Error bounds on the quadrupole moment Θ_xx of HOSi

HOSi lies in the yz plane, with z pointing from O to Si and H on the +y side. It has O–H = 0.97 Å, O–Si = 1.67 Å and ∠HOSi = 119°. Ĥ is the Coulomb Hamiltonian of 9 electrons (14 more are frozen) in 8 orbitals: 7a′² 8a′² 2a″² 9a′² 10a′¹ of Hartree–Fock (ROHF) in cc-pVDZ, and the 3 virtual combinations closest to the STO-3G space. Its rounded integrals define a finite-basis problem, not the continuum one. Energies are in mEh, with totals counted from E(ROHF) = −364.351 Eh. The spin-averaged Fock levels are 7a′ −732 (59% on O), 8a′ −586 (80% on O), 2a″ −524 (92% on O), 9a′ −427 (80% on Si), 10a′ −82 (96% on Si), 3a″ 162 (92% on Si), 11a′ 413 (62% on Si) and 12a′ 593 (49% on H). Percentages are uncertified weights of orbitals on atoms and, below, of vectors in excitations i → a of the ROHF determinant (only the largest are listed).

ψ is the lowest of 1204 ²A′ states (in Cs), and A is the quadrupole moment Θ_xx, ½Σq(3x² − r²) over all charges q, about the centre of nuclear charge (in ea₀²). Operators are projected on these states. Enclose ⟨A⟩ in ψ from the means E, a and standard deviations σ, Δ of Ĥ, A in trial states φ: Ritz vectors in the Hartree–Fock determinant's Krylov spaces. A sharp floor under the second level may be used. Bounds are rounded outwards. Widths are taken from the printed bounds; other table entries, intermediate steps and diagnostics use unrounded values.

As an exception, ratios quoted in the text come from the printed numbers. Bounds on sin θ and the margin after ± are rounded up, and the worst-case cos θ down.

The one-electron matrix of A has the rounded eigenvalues −1.31, −0.26, 0.97, 1.85, 2.37, 2.8, 3.19, 5.53, and the nuclei and frozen electrons add −15.37. Filling the unrounded ones from either end with 5 up spins and 4 down spins gives A₋ = −10.5 ≤ A ≤ A₊ = 14.3. Shell by shell, ROHF gives −15.371 (nuclei and frozen electrons) + 2×2.185 (7a′) + 2×2.253 (8a′) + 2×0.540 (2a″) + 2×2.250 (9a′) + 2.828 (10a′) ≈ 1.91. The determinant's Δ² = 2×1.35² (7a′ → 11a′) + 2×0.965² (8a′ → 12a′) + 2×0.928² (9a′ → 11a′) + 2×0.892² (2a″ → 3a″) + 2×0.741² (9a′ → 12a′) + 2×0.721² (7a′ → 12a′) + … ≈ 3.39², and its σ² = 262² is 24% 7a′² → 12a′², 10% 7a′ 2a″ → 3a″ 12a′ and 6.7% 7a′ 8a′ → 11a′ 12a′. The second ²A′ level (95% 9a′ → 10a′), rounded down, is β = 162. A verified Cholesky factorization of Ĥ − β plus a rank-one term proves that only ψ lies below it (this step needs the whole matrix, and is not timed below).

Write ψ = φ cos θ + χ sin θ, with χ ⊥ φ. Any admixture of levels above β adds to the spread of φ's energy, so (Temple, Eckart) tan θ ≤ σ/(β − E), which for Krylov 2 is 99.89/(162 + 40.1): at worst, sin θ = 0.4431 and cos θ = 0.8964. If B ⪰ 0 has mean b in φ, Cauchy–Schwarz gives ⟨B⟩ ≥ ⟨ψ|B|φ⟩²/b ≥ (b cos θ − Δ sin θ)²/b for a positive bracket (Weinhold). Here a = 1.92 and Δ = 3.283. For B = A + 10.5 the bracket is 12.42×0.8964 − 3.283×0.4431 = 9.68, so ⟨A⟩ ≥ −10.5 + 9.68²/12.42 ≈ −3.0. For B = 14.3 − A the bracket is 12.38×0.8964 − 3.283×0.4431 = 9.64, so ⟨A⟩ ≤ 14.3 − 9.64²/12.38 ≈ 6.8. Without Δ, the bound a ± (A₊ − A₋) sin θ = 1.92 ± 11.0 is 2.2 times as wide.

The same steps for each trial state, with the milliseconds taken to find it, give:
φ | dimension | ms | E | σ | a | Δ | sin θ ≤ | lower | upper
ROHF | 1 | <0.1 | 0.0 | 262 | 1.91 | 3.39 | 0.851 | −9.5 | 13.3
Krylov 2 | 2 | 3 | −40.1 | 99.9 | 1.92 | 3.28 | 0.444 | −3.0 | 6.8
Krylov 4 | 4 | 6 | −46.5 | 47.1 | 1.81 | 3.31 | 0.221 | −0.2 | 3.8
Krylov 6 | 6 | 9 | −47.5 | 17.6 | 1.72 | 3.34 | 0.0839 | 1.0 | 2.4
Krylov 8 | 8 | 12 | −47.7 | 8.70 | 1.68 | 3.35 | 0.0415 | 1.38 | 1.98
Krylov 12 | 12 | 18 | −47.8 | 1.73 | 1.66 | 3.35 | 0.00825 | 1.60 | 1.73
Krylov 16 | 16 | 24 | −47.8 | 0.453 | 1.665 | 3.35 | 0.00217 | 1.650 | 1.680
Krylov 24 | 24 | 35 | −47.8 | 0.0219 | 1.6653 | 3.35 | 0.000105 | 1.6645 | 1.6660

The ROHF value, 1.91355, is first excluded by Krylov 12, and Krylov 24 proves that correlation in this space lowers ⟨A⟩ by 0.2475 to 0.2491 ea₀². ⟨A⟩ is positive, as Krylov 6 is the first to prove. The width at Krylov 24 is 0.60% of 0.249, the distance from ROHF's 1.914 to the uncertified true 1.665.

Diagonalization (uncertified) gives E₀ = −47.76 and ⟨A⟩ = 1.66526, and locates the slack. For some of the trial states, the table compares the bound on sin θ that an exact E₀ would allow with the true value, and then shows what the error χ is made of and how much it changes ⟨A⟩:
φ | E − E₀ | Eckart's √((E − E₀)/(β − E₀)) | true sin θ | χ | unsigned cosine of χ and (A − a)φ | linear term, sin 2θ ⟨χ, Aφ⟩ | ⟨A⟩ − a
Krylov 2 | 7.6 | 0.20 | 0.10 | 52% doubles | 0.34 | −0.22 | −0.25
Krylov 4 | 1.2 | 0.077 | 0.043 | 68% singles | 0.48 | −0.14 | −0.14
Krylov 6 | 0.25 | 0.035 | 0.023 | 85% singles | 0.38 | −0.058 | −0.058
Krylov 8 | 0.060 | 0.017 | 0.011 | 76% singles | 0.17 | −0.013 | −0.013
Krylov 12 | 0.0025 | 0.0035 | 0.0025 | 80% singles | 0.071 | 0.0012 | 0.0012

At Krylov 4, the bound on sin θ is 5.1 times the truth: it allows for an error only 210 above E₀, while the root-mean-square excitation is 1080.

With Krylov 24's sin θ ≤ 0.000105, other observables are bounded too:
observable | range | ROHF | a | Δ | lower | upper
dipole moment μ_y, Σqy over all charges q, about the centre of nuclear charge (in D) | [−13.6, 11.2] | 1.4939 | 1.4425 | 4.30 | 1.4415 | 1.4434
inverse-distance sum at H, Σ1/r over the active electrons, with r measured from the H nucleus (in a₀⁻¹) | [2.26, 5.78] | 3.9321 | 3.92881 | 0.438 | 3.92871 | 3.92891

Varying O–Si, with new orbitals, Krylov 24 gives:
O–Si | β − E | σ | sin θ ≤ | range | a | Δ | lower | upper
1.50 Å | 215 | 0.0174 | 8.08×10⁻⁵ | [−10.2, 14] | 1.7024 | 3.20 | 1.7018 | 1.7030
1.67 Å | 210 | 0.0219 | 0.000105 | [−10.5, 14.3] | 1.6653 | 3.35 | 1.6645 | 1.6660
2.00 Å | 185 | 0.0421 | 0.000228 | [−11.5, 15.1] | 1.6472 | 3.67 | 1.6455 | 1.6489
2.30 Å | 142 | 0.102 | 0.000716 | [−12.7, 15.8] | 1.649 | 3.98 | 1.643 | 1.655
2.70 Å | 90 | 0.302 | 0.00335 | [−15.1, 17.4] | 1.569 | 4.39 | 1.539 | 1.599

So ⟨A⟩ falls at each step up to 2.00 Å.